Closing an energy window from both sides: the valence electrons of VH⁺ with its V–H bond stretched to 3.10 Å

VH⁺, with its V–H bond stretched from 1.68 to 3.10 Å. It lies along z. We keep 5 electrons in 7 atom-centred combinations of ROHF/def2-TZVP orbitals of the doublet, and freeze the other 18. They are 1 = dyz(V), 2 = s(V), 3 = s(H), 4 = d(V), 5 = dxy(V), 6 = dxz(V), 7 = d′(V).

H = Σ h_pq E_pq + ½ Σ (pq|rs)(E_pq E_rs − δ_qr E_ps), where E_pq = a_p†a_q + b_p†b_q, and a and b annihilate up and down electrons. Our bounds are for this finite model, defined by these rounded integrals, with h_pq = h_qp, (pq|rs) = (qp|rs) = (rs|pq) and all others zero. All energies are in millihartree.
h11 = −2612, h22 = −1629, h33 = −1361, h44 = −2627, h55 = −2540, h66 = −2547, h77 = −2520, h23 = −50, h24 = 58, h27 = −150, h34 = −14, h37 = 33, h47 = −6
(11|11) = 734, (11|22) = 331, (11|33) = 176, (11|44) = 678, (11|55) = 652, (11|66) = 652, (11|77) = 667, (22|22) = 261, (22|33) = 190, (22|44) = 330, (22|55) = 324, (22|66) = 327, (22|77) = 325, (33|33) = 599, (33|44) = 174, (33|55) = 172, (33|66) = 177, (33|77) = 176, (44|44) = 756, (44|55) = 678, (44|66) = 676, (44|77) = 644, (55|55) = 680, (55|66) = 628, (55|77) = 620, (66|66) = 680, (66|77) = 620, (77|77) = 661
(12|12) = 8, (14|14) = 33, (15|15) = 27, (16|16) = 27, (17|17) = 15, (23|23) = 7, (24|24) = 8, (25|25) = 8, (26|26) = 11, (27|27) = 15, (37|37) = 1, (45|45) = 19, (46|46) = 20, (47|47) = 30, (56|56) = 26, (57|57) = 27, (67|67) = 24
(11|24) = −21, (11|27) = 53, (11|34) = 7, (11|37) = −17, (11|47) = 4, (22|23) = 5, (22|24) = −5, (22|27) = 15, (22|34) = 2, (22|37) = −3, (22|47) = −1, (33|23) = −7, (33|24) = −3, (33|27) = 10, (33|34) = −5, (33|37) = 3, (33|47) = −2, (44|23) = −1, (44|24) = −20, (44|27) = 49, (44|34) = 9, (44|37) = −16, (44|47) = 3, (55|23) = −1, (55|24) = −16, (55|27) = 42, (55|34) = 7, (55|37) = −15, (55|47) = 15, (66|23) = 1, (66|24) = −19, (66|27) = 51, (66|34) = 8, (66|37) = −15, (66|47) = −11, (77|24) = −20, (77|27) = 50, (77|34) = 7, (77|37) = −16, (77|47) = 4
(12|14) = −4, (12|17) = 1, (12|56) = 4, (13|14) = 1, (13|17) = −1, (14|56) = −14, (15|26) = 5, (15|46) = 8, (15|67) = 11, (16|25) = 1, (16|45) = 7, (16|57) = −12, (23|27) = 1, (23|37) = 1, (24|27) = −3, (24|34) = −1, (24|37) = 1, (24|47) = 3, (25|57) = −1, (26|46) = 3, (26|67) = 5, (27|34) = 1, (27|37) = −2, (27|47) = −4, (34|47) = −1, (35|57) = −1, (36|67) = −1, (45|57) = −7, (46|67) = 7

We want a narrow window on the energy E of the lowest doublet. Is the lower bound or the trial state more at fault? The variational 2-RDM (two-electron reduced density matrix) lower bound, or bootstrap, is a semidefinite program. Its unknowns are the one- and two-body moments (expectation values), and it minimizes ⟨H⟩ under conditions that the true state meets. The moments that it finds, the minimizer, need not be those of any state. They can be taken real, and averaged over spin rotations and the changes of orbitals' signs that leave H unchanged. For an open shell, averaging over rotations makes the program smaller but the bound weaker. We start with the sum rules ⟨N⟩ = 5, ⟨E_pq N⟩ = 5⟨E_pq⟩ and ⟨S²⟩ = ¾, and with ⟨O†O⟩ ≥ 0 for every O that removes two electrons (the P condition), adds two (Q) or moves one (G). At each step we try further conditions, going on to larger ones, up to a limit, if none gains much. We shortlist them by their results, and from that list keep the cheapest that gains at least nine tenths as much as the best. We then try some larger trial states, and take the smallest that would gain more than that condition did. As if full CI were out of reach, we allow at most 416 coefficients.

For orbital 1, say, n1 = E11, q1 = n1 − 1, S1 is its spin, and s1 projects on single occupation. A configuration lists the number of electrons in each orbital. The upper bound comes from a cheap configuration-interaction (CI) trial state, here CI in the configurations 1111010, 1110011, 0111101, 1011011 and 1101011, at −7156.824. Its main configurations, with their weights rounded down, are 1111010 85.1%, 1110011 8.0%, 1011011 5.2%, 0111101 1.0%, 1101011 0.51%. We start from the minimizer's likeliest configuration, and add others, now and later, in order of their gains in perturbation theory. Numbers are computed in floating point unless they are called proved. Proved bounds are rounded outwards. Unproved energies and gains can be off by 1 in their last digit, as we round them so that they add up. Working uses the printed numbers, an expectation value given without working uses the unrounded moments, and a 0 may be a small number rounded.

Step 1. P, Q and G give −7213.745, which leaves a gap of 56.921. We show a few of the moments, rounded, in units of 10⁻⁴. We mostly pick ones that differ a lot from the trial state's, or that a test below depends on.
moment | meaning | trial state | minimizer
q2 | excess electrons in s(V) | −528 | −4431
s6 | dxz(V) singly occupied | 9900 | 5206
q2q3 | excess electrons in s(V) times excess electrons in s(H) | 0 | −1201
S2·S3 | spin correlation of s(V) and s(H) | 2339 | −1040
S2·S6 | spin correlation of s(V) and dxz(V) | −3519 | 351
S3·S5 | spin correlation of s(H) and dxy(V) | −38 | −2129
E32 | an electron from s(V) to s(H) | 165 | 2655
Against the trial state, the minimizer changes the terms of H that move no electrons by +5.51. Among the others, it saves most on moving an electron from s(V) to s(H) (−28.20).

Erdahl's T1 condition is ⟨O†O + OO†⟩ ≥ 0 for any sum O of products of three annihilators. The three-body terms cancel. T2 is like T1, but for products of a creator followed by two annihilators. The negative eigenvalues of the whole T1 matrix, over spin orbitals, add up to −7416 in those units, with most weight on products of the orbitals 334 (20%), 233 (13%), 346 (11%) and 345 (10%). Those of T2 add up to −160613, led by 1†23 (2%), 1†34 (1%), 2†13 (1%) and 5†37 (1%).

To find the numbered tests, we scan thousands of simple inequalities at the minimizer, and pick a few that it breaks, favouring short ones with a large estimated gain.

(1) X = −q2 − 2 q3 takes integer values, so X² ≥ X.
⟨X⟩ = ⟨−q2 − 2 q3⟩ = −(−4431) − 2(132) = 4167
⟨X²⟩ = ⟨5 − s2 − 4 s3 + 4 q2q3⟩ = 50000 − 5430 − 4(9290) + 4(−1201) = 2606
⟨½X(X − 1)⟩ = ½(2606) − ½(4167) = −780.5, which is impossible. The trial state gives 52.

(2) While s(H) holds one electron, the other orbitals have spin 0 or 1, to make ½ in all. Then S3·S = ½(S² + S3² − (S − S3)²) is ¾ or −¼. So S3·S ≥ −¼ s3.
⟨S3·S⟩ = ⟨¾ s3 + S1·S3 + S2·S3 + S3·S4 + S3·S5 + S3·S6 + S3·S7⟩ = ¾(9290) + (−2632) + (−1040) + (−2291) + (−2129) + (−3290) + (−1970) = −6384.5
⟨¼ s3 + S3·S⟩ = ¼(9290) + (−6384.5) = −4062, which is impossible. The trial state gives 0.6.

Braces limit O to some orbitals. Three sets in braces give the orbitals for each of O's three factors. Doublet or quartet limits O to that spin. We can ask that a few orbitals have a positive reduced density matrix, with only the electron numbers and spins that the other orbitals can complete. Its higher moments are new unknowns, shared with any other condition on those orbitals.
A condition's cost is its number of Lagrange multipliers: one for an equation or inequality, and r(r + 1)/2 for each spin block with r rows, which makes 3724 for P, Q and G. Its least eigenvalue is that of its matrix at the current minimizer, in the moments' units, with a row for each distinct product of operators. Its gain is the rise in the bound when we add it and solve again. A density matrix has a row for each allowed state. Higher moments are chosen to make the least eigenvalue as large as possible, even where kept conditions share them.
To search for good orbitals for a type of condition, we estimate the gains of many choices, solve with up to three of the most promising, and list the best. Other candidates may just take the orbitals of a numbered test. In all we solve with 14 conditions, and list 8.
condition | cost | least eigenvalue | gain
(1) alone | 1 | – | 4.096
(2) alone | 1 | – | 6.350
(2) for every choice of orbitals | 7 | – | 8.706
density matrix of {2,3} | 15 | −128 | 10.444
quartet T2 on {2,3,4} | 45 | −539 | 0.506
T1 on {3}{1,2,4}{1,2,3,4} | 84 | −749 | 11.106
T2 on {1,4,7}†{2}{1,3,7} | 216 | −682 | 0.718
quartet T2 on {1,2,4,7}†{1,2,3,4}{2,3,4,7} | 820 | −963 | 1.705
We keep the density matrix of {2,3}, and the gap falls to 46.477.

We can also lower the upper bound. The trial state has 25 coefficients, one for each spin-adapted configuration, and we try some with more.
trial state | coefficients | fall in energy
the same CI with 1102010 and 2011100 added | 29 | 0.479
CI with at most one singly occupied orbital | 105 | −89.358
CI with at most three singly occupied orbitals | 385 | −18.978
multireference CISD (up to two electrons moved from 1111010 or 1110011) | 401 | 1.457
The condition gained more, so the trial state stays.

Step 2. The unit is now 10⁻³.
moment | meaning | trial state | minimizer
s6 | dxz(V) singly occupied | 990 | 518
q1q7 | excess electrons in dyz(V) times excess electrons in d′(V) | 0 | −206
S2·S3 | spin correlation of s(V) and s(H) | 234 | −41
S2·S6 | spin correlation of s(V) and dxz(V) | −352 | 26
E32 | an electron from s(V) to s(H) | 17 | 184

The negative eigenvalues of T1 add up to −569, led by 334 (15%), 346 (13%), 336 (12%) and 233 (12%). Those of T2 add up to −14115, led by 7†36 (2%), 3†34 (1%), 3†36 (1%) and 6†37 (1%).

(3) Let T = S2 + S3, the spin of s(V) and s(H), and R = S − T. They must couple to spin ½, so T·S = ½(S² + T² − R²) is 0 if T² = 0, and otherwise has these ranges: T² = ¾, −¼ to ¾; T² = 2, −½ to 1. So T² + 3 T·S ≥ 0.
⟨T²⟩ = ⟨¾ s2 + ¾ s3 + 2 S2·S3⟩ = ¾(590) + ¾(958) + 2(−41) = 1079
⟨T·R⟩ = ⟨S1·S2 + S2·S4 + S2·S5 + S2·S6 + S2·S7 + S1·S3 + S3·S4 + S3·S5 + S3·S6 + S3·S7⟩ = −210 + (−249) + (−7) + 26 + (−115) + (−262) + (−236) + (−274) + (−344) + (−229) = −1900
With T·S = T² + T·R, ⟨T² + 3 T·S⟩ = ⟨4 T² + 3 T·R⟩ = 4(1079) + 3(−1900) = −1384, which is impossible. The trial state gives 473. Mixing in 1384/1857 ≈ 75% of the trial state would repair it, so alone it can close at most that much of the gap.

(4) X = −q1 − q3 − q7, or 3 less the electrons in dyz(V), s(H) and d′(V), takes integer values, so X² ≥ X.
⟨X⟩ = ⟨−q1 − q3 − q7⟩ = −(−275) − 0 − (−379) = 654
⟨X²⟩ = ⟨3 − s1 − s3 − s7 + 2 q1q3 + 2 q1q7 + 2 q3q7⟩ = 3000 − 635 − 958 − 463 + 2(−3) + 2(−206) + 2(−19) = 488
⟨½X(X − 1)⟩ = ½(488) − ½(654) = −83, which is impossible. The trial state gives 0.

We solve with 12 conditions, and list 9.
condition | cost | least eigenvalue | gain
(4) alone | 1 | – | 1.232
(3) alone | 1 | – | 5.521
T1 on {3}{2,3}{2,7} | 16 | −39 | 2.838
(3) for every choice of orbitals | 21 | – | 7.902
T1 on {3}{1,2,4}{1,2,3,4} | 84 | −28 | 0.716
density matrix of {1,3,7} | 104 | −2.9 | 1.249
quartet T2 on {2,3,4,7}†{1,4,7}{3,4,7} | 300 | −80 | 0.694
density matrices of {2,3,4}, {2,3,7}, {3,4,7} and {3,6,7} | 416 | −6.3 | 5.108
T2 on {2,3,4} | 423 | −51 | 0.390
The last addition has cut the gain of T1 on {3}{1,2,4}{1,2,3,4} from 11.106 to 0.716. We keep (3) for every choice of orbitals, and the gap falls to 38.575.

trial state | coefficients | fall in energy
the same CI with 1102010, 2011100, 1010012 and 1100012 added | 33 | 0.866
the same CI with 1102010, 2011100, 1010012, 1100012, 0011102, 0010121, 0211100 and 1210010 added | 41 | 1.093
CISD (up to two electrons moved from 1111010) | 335 | 1.341
multireference CISD (up to two electrons moved from 1111010 or 1110011) | 401 | 1.457
The condition gained more, so the trial state stays.

Step 3.
moment | meaning | trial state | minimizer
s6 | dxz(V) singly occupied | 990 | 457
q4q5 | excess electrons in d(V) times excess electrons in dxy(V) | 80 | −229
S2·S6 | spin correlation of s(V) and dxz(V) | −352 | 18
E32 | an electron from s(V) to s(H) | 17 | 165
E53² | a pair from s(H) to dxy(V) | 0 | −41
Against the trial state, the minimizer changes the terms of H that move no electrons by +22.84. Among the others, it saves most on moving an electron from s(V) to s(H) (−16.91), then two electrons from dxy(V) and dxz(V) to dyz(V) and d′(V) (−5.68), then two electrons from dyz(V) and dxy(V) to d(V) and dxz(V) (−5.11).

The negative eigenvalues of T1 add up to −802, led by 334 (13%), 336 (9%), 337 (9%) and 233 (8%). Those of T2 add up to −16557, led by 1†34 (2%), 6†35 (1%), 7†36 (1%) and 1†23 (1%).

(5) An orbital that is empty or doubly occupied acts as a spin ½ (Anderson's pseudospin), which adding a pair flips. W = ¼[(n3 − 1)(n5 − 1) − (E35² + E53²)] is a product of the pseudospins of s(H) and dxy(V). It is ¼ or −¾ if neither is singly occupied, and otherwise 0. So W ≤ ¼(1 − s3).
⟨¼(1 − s3) − W⟩ = ⟨¼ − ¼ s3 − ¼ q3q5 + ½ E53²⟩ = 250 − ¼(961) − ¼(40) + ½(−41) = −20.75, which is impossible. The trial state gives 0.

(6) X = −2 q4 − q5 − q6 − 1 takes integer values, so X² ≥ X.
⟨X⟩ = ⟨−2 q4 − q5 − q6 − 1⟩ = −2(−271) − (−369) − (−356) − 1000 = 267
⟨X²⟩ = ⟨7 + 4 q4 + 2 q5 + 2 q6 − 4 s4 − s5 − s6 + 4 q4q5 + 4 q4q6 + 2 q5q6⟩ = 7000 + 4(−271) + 2(−369) + 2(−356) − 4(588) − 363 − 457 + 4(−229) + 4(−173) + 2(215) = 116
⟨½X(X − 1)⟩ = ½(116) − ½(267) = −75.5, which is impossible. The trial state gives 80.

We solve with 16 conditions, and list 9. From a long list like this one we also drop some at random, but never the best of all.
condition | cost | least eigenvalue | gain
(3) alone | 1 | – | 0.000
density matrix of {3,5} | 15 | −11 | 0.107
density matrix of {4,5,6} | 104 | −3.1 | 1.380
T1 on {2,3,4}{2,3,4}{3,4,7} | 163 | −70 | 3.580
density matrices of {1,3,4}, {2,3,7}, {3,4,7} and {3,5,7} | 416 | −9.5 | 3.627
T2 on {2,3,7} | 423 | −45 | 0.410
quartet T2 on {2,3,4,5,6}†{1,5,6,7}{3,5,6,7} | 1275 | −72 | 0.480
density matrices of {2,3,4,7} and {4,5,6,7} | 1694 | −3.3 | 11.482
T1 on {2,3,4,5,6,7} | 2695 | −87 | 3.830
We keep the density matrices of {2,3,4,7} and {4,5,6,7}, and the gap falls to 27.093.

trial state | coefficients | fall in energy
the same CI with 1102010 and 2011100 added | 29 | 0.479
the same CI with 1102010, 2011100, 1010012 and 1100012 added | 33 | 0.866
the same CI with 1102010, 2011100, 1010012, 1100012, 0011102, 0010121, 0211100 and 1210010 added | 41 | 1.093
CISD (up to two electrons moved from 1111010) | 335 | 1.341
The condition gained more, so the trial state stays.

Step 4.
moment | meaning | trial state | minimizer
s6 | dxz(V) singly occupied | 990 | 573
S2·S3 | spin correlation of s(V) and s(H) | 234 | 11
S2·S6 | spin correlation of s(V) and dxz(V) | −352 | 63
S3·S5 | spin correlation of s(H) and dxy(V) | −4 | −197
E32 | an electron from s(V) to s(H) | 17 | 170

The negative eigenvalues of T1 add up to −341, led by 346 (17%), 334 (15%), 236 (13%) and 335 (10%). Those of T2 add up to −11464, led by 2†17 (2%), 1†14 (2%), 1†23 (2%) and 1†13 (2%).

(7) Let T = S2 + S3, the spin of s(V) and s(H), and R = S − T. They must couple to spin ½, so T·S = ½(S² + T² − R²) is 0 if T² = 0, and otherwise has these ranges: T² = ¾, −¼ to ¾; T² = 2, −½ to 1. So 1 + 2 T² + 10 T·S ≥ 0.
⟨T²⟩ = ⟨¾ s2 + ¾ s3 + 2 S2·S3⟩ = ¾(756) + ¾(966) + 2(11) = 1313.5
⟨T·R⟩ = ⟨S1·S2 + S2·S4 + S2·S5 + S2·S6 + S2·S7 + S1·S3 + S3·S4 + S3·S5 + S3·S6 + S3·S7⟩ = −282 + (−278) + (−17) + 63 + (−46) + (−186) + (−324) + (−197) + (−376) + (−107) = −1750
With T·S = T² + T·R, ⟨1 + 2 T² + 10 T·S⟩ = ⟨1 + 12 T² + 10 T·R⟩ = 1000 + 12(1313.5) + 10(−1750) = −738, which is impossible. The trial state gives 10.8.

T2′ extends T2 by letting each of its two squares add its own single annihilators, on any of the same orbitals, to O.
We solve with 15 conditions, and list 9.
condition | cost | least eigenvalue | gain
(7) for every choice of orbitals | 21 | – | 1.012
density matrices of {1,2,3}, {1,2,7}, {1,3,4} and {3,5,7} | 416 | −4.9 | 1.198
T1 on {2,3,4,5,6,7} | 2695 | −21 | 0.089
quartet T2 on {1,2,3,4,6,7}†{1,3,4,5,6}{2,3,4,5,6} | 4095 | −90 | 0.715
all of T1 | 6958 | −35 | 0.444
T2′ on {1,4,5,6,7} | 10455 | −114 | 5.890
T2 on {1,2,3,4,6,7}†{1,3,5,6}{1,2,3,4,7} | 28689 | −111 | 4.067
T2′ on {1,3,4,5,6,7} | 30201 | −131 | 8.190
T2′ on {1,2,3,4,5,6,7}†{1,2,3,5}{1,2,3,6,7} | 31647 | −166 | 5.876
We keep T2′ on {1,3,4,5,6,7}, and the gap falls to 18.903.

trial state | coefficients | fall in energy
the same CI with 1102010 and 2011100 added | 29 | 0.479
the same CI with 1102010, 2011100, 1010012 and 1100012 added | 33 | 0.866
the same CI with 1102010, 2011100, 1010012, 1100012, 0011102, 0010121, 0211100 and 1210010 added | 41 | 1.093
multireference CISD (up to two electrons moved from 1111010 or 1110011) | 401 | 1.457
The condition gained more, so the trial state stays.

Step 5.
moment | meaning | trial state | minimizer
q6 | excess electrons in dxz(V) | −10 | −480
s6 | dxz(V) singly occupied | 990 | 485
S2·S6 | spin correlation of s(V) and dxz(V) | −352 | −26
E32 | an electron from s(V) to s(H) | 17 | 195
E42 | an electron from s(V) to d(V) | −11 | −36
Against the trial state, the minimizer changes the terms of H that move no electrons by +22.50. Among the others, it saves most on moving an electron from s(V) to s(H) (−19.13).

The negative eigenvalues of T1 add up to −103, led by 336 (32%), 122 (16%), 236 (13%) and 226 (13%). Those of T2 add up to −4402, led by 1†13 (3%), 1†23 (3%), 2†13 (2%) and 2†12 (2%).

condition | cost | least eigenvalue | gain
density matrices of {1,2,3}, {1,2,4}, {1,2,5} and {2,3,6} | 416 | −4.5 | 0.471
all of T1 | 6958 | −31 | 0.192
T2′ on {1,4,5,6,7} | 10455 | 0.31 | 0.000
quartet T2 | 10878 | −78 | 0.964
T2 on {1,2,4,5,6}†{1,2,3,4,6}{2,3,5,6,7} | 25675 | −109 | 3.343
We keep T2 on {1,2,4,5,6}†{1,2,3,4,6}{2,3,5,6,7}, and the gap falls to 15.560.

trial state | coefficients | fall in energy
the same CI with 1102010 and 2011100 added | 29 | 0.479
the same CI with 1102010, 2011100, 1010012 and 1100012 added | 33 | 0.866
the same CI with 1102010, 2011100, 1010012, 1100012, 0011102, 0010121, 0211100 and 1210010 added | 41 | 1.093
CISD (up to two electrons moved from 1111010) | 335 | 1.341
The condition gained more, so the trial state stays.

Step 6. The unit is now 10⁻⁴.
moment | meaning | trial state | minimizer
q6 | excess electrons in dxz(V) | −100 | −4613
s6 | dxz(V) singly occupied | 9900 | 4795
S2·S6 | spin correlation of s(V) and dxz(V) | −3519 | −233
E32 | an electron from s(V) to s(H) | 165 | 1910
E64E15 | electrons from d(V) to dxz(V) and from dxy(V) to dyz(V) | 278 | −907

The negative eigenvalues of T1 add up to −223, led by 336 (84%), 236 (12%), 226 (2%) and 233 (1%). Those of T2 add up to −8630, led by 3†33 (3%), 2†26 (3%), 5†15 (2%) and 5†17 (2%).

condition | cost | least eigenvalue | gain
all of T1 | 6958 | −110 | 0.029
quartet T2 on {1,2,4,5,6,7}†{1,3,4,5,6,7}{2,3,4,5,6,7} | 8001 | −153 | 0.098
quartet T2 | 10878 | −170 | 0.124
T2 on {1,2,4,5,6,7} | 27531 | −417 | 2.043
We keep T2 on {1,2,4,5,6,7}, and the gap falls to 13.517.

trial state | coefficients | fall in energy
the same CI with 1102010 and 2011100 added | 29 | 0.479
the same CI with 1102010, 2011100, 1010012 and 1100012 added | 33 | 0.866
the same CI with 1102010, 2011100, 1010012, 1100012, 0011102, 0010121, 0211100 and 1210010 added | 41 | 1.093
multireference CISD (up to two electrons moved from 1111010 or 1110011) | 401 | 1.457
The condition gained more, so the trial state stays.

We stop here, as the conditions' gains have become small next to their total so far.

These six additions cost 85137. Leaving out each addition in turn would lose 0.000, 9.201, 4.142, 1.928, 0.392 and 2.043. So the density matrix of {2,3} could now be dropped. For comparison, with the last trial state, P, Q and G would leave 41.821 with all of T1 at a cost of 6958, or 17.279 with all of T2′ at a cost of 74781.

For the member of the multiplet with Sz = S, which S₊ annihilates, instead of the average over rotations, P, Q and G alone would cost 10675 and leave an energy gap of 44.062.

For the conditions that we kept, the Lagrange multipliers write H as a constant plus terms with nonnegative expectation values (a sum-of-squares certificate, too long to print). Rounding them and the trial state, checking in exact arithmetic and rounding the result outwards proves −7170.342 ≤ E ≤ −7156.823.
Evaluating the certificate in the trial state shows where the remaining gap is, rounded so as to add up: 0.107 in P, 0.020 in Q, 0.142 in G, 3.484 in (3) for every choice of orbitals, 1.434 in the density matrices of {2,3,4,7} and {4,5,6,7}, 2.228 in T2′ on {1,3,4,5,6,7}, 1.185 in T2 on {1,2,4,5,6}†{1,2,3,4,6}{2,3,5,6,7} and 4.917 in T2 on {1,2,4,5,6,7}. The other condition has under 0.001. Full CI, which is affordable here, gives −7158.442, so 1.618 of the gap is the trial state's own error.